Sums of squares for the gap of a qutrit chain with a matrix-product ground state

On an infinite chain with the states |0⟩, |1⟩, |2⟩, Ω has amplitudes ⋯A(s₁)A(s₂)⋯, where
A(0) = [[2,−1], [1,2]]
A(1) = [[3,2], [2,1]]
A(2) = [[1,3], [−2,2]]
In H = Σhᵢ, each h projects 2 adjacent sites on the kernel of their density matrix in Ω. Bound the bulk gap Δ.

All bounds are rounded outwards (lower ones down, upper ones up). The percentage width comes from the printed bounds, as does the percentage after “at least”, which is rounded down.

The entries of A(s₁)A(s₂) give the 2-site states that occur in Ω:
(1,1): 3|00⟩ + 4|01⟩ + 4|02⟩ + 8|10⟩ + 13|11⟩ − |12⟩ + 5|20⟩ + 9|21⟩ − 5|22⟩
(1,2): −4|00⟩ + 3|01⟩ + 4|02⟩ + |10⟩ + 8|11⟩ + 13|12⟩ + 5|20⟩ + 5|21⟩ + 9|22⟩
(2,1): 4|00⟩ + 7|01⟩ − 3|02⟩ + 5|10⟩ + 8|11⟩ − 2|20⟩ − 2|21⟩ − 6|22⟩
(2,2): 3|00⟩ + 4|01⟩ + 7|02⟩ + 5|11⟩ + 8|12⟩ + 6|20⟩ − 2|21⟩ − 2|22⟩
They span 4 of 9 dimensions. Products of length 2 span all 2×2 matrices and 3 sites have exactly 4 zero-energy states. So on any longer stretch those differ only by their end indices, and Ω is the infinite chain's only one. The range of h is the orthogonal complement, spanned by these vectors:
2|01⟩ − |02⟩ − 3|10⟩ + |11⟩ − 2|12⟩ + 2|20⟩ + |22⟩
4|00⟩ + |01⟩ − |02⟩ + 4|10⟩ − 3|11⟩ + 2|20⟩ + 3|22⟩
|00⟩ + |01⟩ + 4|02⟩ − 3|10⟩ + |11⟩ − 6|20⟩ + 2|21⟩
|00⟩ + 5|01⟩ − 2|02⟩ − |10⟩ − 5|11⟩ + 2|12⟩ + |20⟩ + 5|21⟩ − 2|22⟩
6|00⟩ − 2|01⟩ − 4|02⟩ − 4|10⟩ + 3|12⟩ + 4|21⟩ − |22⟩

The transfer map E(X) = ΣA(s)XA(s)ᵀ is [[14,7,7,14], [6,9,−3,6], [6,−3,9,6], [9,0,0,9]] on X₁₁,X₁₂,X₂₁,X₂₂. From x(x − 2)(x − 12)(x − 27) = 0 its top eigenvalue is λ = 27, with left eigenvector L = [[3,1], [1,3]] and right R = [[14,6], [6,7]]. The next in modulus is 12, so the correlation length is 1.23.

One site has density matrix [[379,611,127], [611,1219,407], [127,407,427]]/2025. A single mode Σₓe^(ikx)(Oₓ − ⟨O⟩)Ω is orthogonal to Ω, so Δ is at most its energy f/S, where f and S are the Fourier sums over all x of ⟨O₀†HOₓ⟩ and of the connected Cₓ = ⟨O₀†Oₓ⟩. Cₓ and S come from unrounded values:
O | ⟨O⟩ | C₀, C₁, C₂ | f | k | S | Δ ≤
|0⟩⟨0| | 0.187 | 0.152, −0.00469, 0.0000395 | 0.256 − 0.0180 cos k | 0 | 0.143 | 1.67
|0⟩⟨1| | 0.302 | 0.511, 0.00328, 0.00756 | 0.828 − 0.0164 cos k | 0 | 0.539 | 1.51
|0⟩⟨2| | 0.0627 | 0.207, 0.0481, 0.0203 | 0.279 + 0.00642 cos k | 0 | 0.377 | 0.758
|1⟩⟨0| | 0.302 | 0.0961, 0.00328, 0.00756 | 0.09245 − 0.007842 cos k | 0 | 0.1238 | 0.684
|1⟩⟨1| | 0.602 | 0.240, 0.0374, 0.00714 | 0.277 − 0.0403 cos k | 0 | 0.330 | 0.718
|1⟩⟨2| | 0.201 | 0.170, 0.0107, 0.0304 | 0.1365 − 0.004196 cos k | 0 | 0.3001 | 0.441
|2⟩⟨0| | 0.0627 | 0.183, 0.0481, 0.0203 | 0.0922 + 0.00159 cos k | 0 | 0.353 | 0.266
|2⟩⟨1| | 0.201 | 0.562, 0.0107, 0.0304 | 0.28660 − 0.057801 cos k | 0 | 0.69125 | 0.331
|2⟩⟨2| | 0.211 | 0.166, 0.0144, 0.00846 | 0.15688 + 0.0070720 cos k | 0 | 0.21349 | 0.768
Optimizing a plane wave of one tensor B that replaces the A's on 1, 2, 3, 4, 5 sites (8, 24, 72, 216, 648 parameters, 2 s) gives Δ ≤ 0.0691, 0.0663, 0.0660, 0.0660, 0.0659 at k = 0.

Lower bounds. Let εₘ be the least nonzero level of m consecutive terms with open ends. Terms more than 1 apart commute, so their products are ≥ 0, and ‖h‖ ≤ 1. Squaring the block and adding its translates, as Knabe did, then gives Δ ≥ (mεₘ − 1)/(m − 1), which no length below makes positive. More flexibly, a semidefinite program makes Σᵢⱼhᵢhⱼ/(m − |i − j|) − γΣhᵢ/m + Y⊗1 − 1⊗Y ≥ 0 on the block, where Y acts on the excited states of m − 1 terms, within each class of strings that they connect. Over all translates Y cancels and only distant products are missing, so H² ≥ γH and Δ ≥ γ.
m | largest matrix | εₘ ≥ | unknowns in Y | γ | seconds
2 | 27 | 0.1376 | 15 | fails (≈ −0.26) | <0.01
3 | 81 | 0.1118 | 276 | 0.0568 | 0.08
4 | 243 | 0.0971 | 3003 | 0.0645 | 6

What mattered at m = 3. Each version of that inequality is limited by a worst block state (uncertified), whose products at distance 0, 1, … add up to about the best γ, in units of its energy. With Y = 0 it has 26, 51, 23% of its energy on successive terms, whereas Y forces equal shares.
version | products by distance | γ
Y = 0 | 1.000, −1.334, 0.026 | none
no products beyond distance 1 | 1.000, −1.163 | none
full | 1.0000, −0.9818, 0.0387 | 0.0568

So 0.0645 ≤ Δ ≤ 0.0659, a width of 2.1% of the upper bound. The level ε₄ exceeds Δ by at least 47%. A ring of 9 sites has gap 0.0657 (uncertified).